A biaxial molecular magnet of spin 12 in a tilted field: bounds from sums of squares

A giant spin has the anisotropy D S_z² + E′(S_x² − S_y²), with D = −1 and E′ = −0.3, so that z is its easy axis and y its hard one. The Zeeman field is (20, 0, 12). On the 25 states of S = 12, with [S_x, S_y] = iS_z,
H = −0.3 S_x² + 0.3 S_y² − S_z² − 20 S_x − 12 S_z.
Bound the lowest eigenvalue E.

Bounds are rounded outwards (lower ones down, upper ones up). Gaps and percentages come from the printed numbers, unless stated otherwise.

A coherent state along the unit vector n has ⟨S_x²⟩ = 138 n_x² + 6, so ⟨H⟩ = −41.4 n_x² + 41.4 n_y² − 138 n_z² − 240 n_x − 144 n_z − 6. At n = (0.63, 0, √0.6031), E ≤ −368.689. At the unrounded minimum the curvatures of ⟨H⟩/S are 25.15 and 45.40, so harmonic fluctuations would lower its −368.6913 by (√45.40 − √25.15)²/4, to −369.4335 (uncertified). With m the projection on the unrounded best n, the states m = 11 and 10 lie 35.3 and 69.4 above m = 12, and |⟨12|H|10⟩| ≈ 7.31. Mixing m ≥ 10 gives E ≤ −369.4553, m ≥ 8 gives E ≤ −369.4839 and m ≥ 4 gives E ≤ −369.4855.

Berezin–Lieb. H is an integral over coherent-state projectors, which resolve the identity, of a function found by S_x → 13 n_x and S_x² → 13·13.5 n_x² − 6.5. So E is at least that function's minimum on the sphere. The function is −52.65 n_x² + 52.65 n_y² − 175.5 n_z² − 260 n_x − 156 n_z + 6.5. Adding 272.025 (n² − 1) and completing squares, E ≥ 6.5 − 272.025 − 130²/219.375 − 78²/96.525 ≥ −405.593.

Real squares. Adding 1.61 times the Casimir S_x² + S_y² + S_z² = 156 gives H + 251.16 = 1.31 S_x² + 1.91 S_y² + 0.61 S_z² − 20 S_x − 12 S_z. Completing each square, E ≥ −251.16 − 10²/1.31 − 6²/0.61 ≥ −386.513. Equality would need the sharp values S_x ≈ 7.63, S_y = 0 and S_z ≈ 9.84, against ΔS_x ΔS_y ≥ |⟨S_z⟩|/2 ≈ 4.92.

Complex squares are positive too, and bring in the commutators:
A = 1.277 S_x + 1.352 iS_y − 9.7465, A†A = 1.630729 S_x² + 1.827904 S_y² − 24.892561 S_x − 1.726504 S_z + 94.99426225,
B = 0.577 S_z − 0.507 iS_y − 5.324, B†B = 0.257049 S_y² + 0.332929 S_z² − 0.292539 S_x − 6.143896 S_z + 28.344976.
With 1.577 times the Casimir,
H + 246.012 = 1.277 S_x² + 1.877 S_y² + 0.577 S_z² − 20 S_x − 12 S_z = A†A/1.277 + B†B/0.577 + r S_y² − 9.7465²/1.277 − 5.324²/0.577,
where r = 1.877 − 1.352²/1.277 − 0.507²/0.577 ≈ 0.00010 > 0. So E ≥ −246.012 − 9.7465²/1.277 − 5.324²/0.577 ≥ −369.526.

Diagonalization gives E ≤ −369.485573, which is about 0.794 below the best coherent state's −368.6913. Gaps are shares of that 0.794. The ground state's unrounded moments give ⟨A†A/1.277⟩ ≈ 0.012, ⟨B†B/0.577⟩ ≈ 0.028 and ⟨r S_y²⟩ ≈ 0.00046. The harmonic estimate is too high by 6.6%. The best sums of squares of polynomials of degree d in the spin give these bounds, beside the (uncertified) moments of their dual solutions. Each row has its own certificate, which isn't printed, so d = 1 can beat the rounded squares above.
d | operators | E ≥ | gap | ⟨S_x²⟩ | ⟨S_y²⟩ | ⟨S_z²⟩ | ⟨S_x⟩ | ⟨S_z⟩ | time
1 | 4 | −369.524893 | 5.0% | 63.16 | 4.35 | 88.49 | 7.63 | 9.23 | 20 ms
2 | 9 | −369.485574 | 0.00013% | 63.04 | 4.42 | 88.54 | 7.63 | 9.23 | 50 ms
exact | – | −369.485574 | – | 63.04 | 4.42 | 88.54 | 7.63 | 9.23 | –

For other spins, with the linear terms multiplied by S/12, the energy, that scale and each method's gap are below. The row S = 12 uses the figures above, and the others unrounded ones.
S | E ≤ | scale | Berezin–Lieb | real squares | d = 1 | d = 2
3 | −23.585 | 0.211 | 4577% | 1943% | 24% | ≤0.01%
6 | −93.007 | 0.407 | 4541% | 2066% | 10% | ≤0.01%
12 | −369.485 | 0.794 | 4548% | 2145% | 5.0% | 0.00013%
24 | −1472.996 | 1.57 | 4553% | 2186% | 2.4% | ≤0.01%
48 | −5882.238 | 3.12 | 4557% | 2208% | 1.2% | ≤0.01%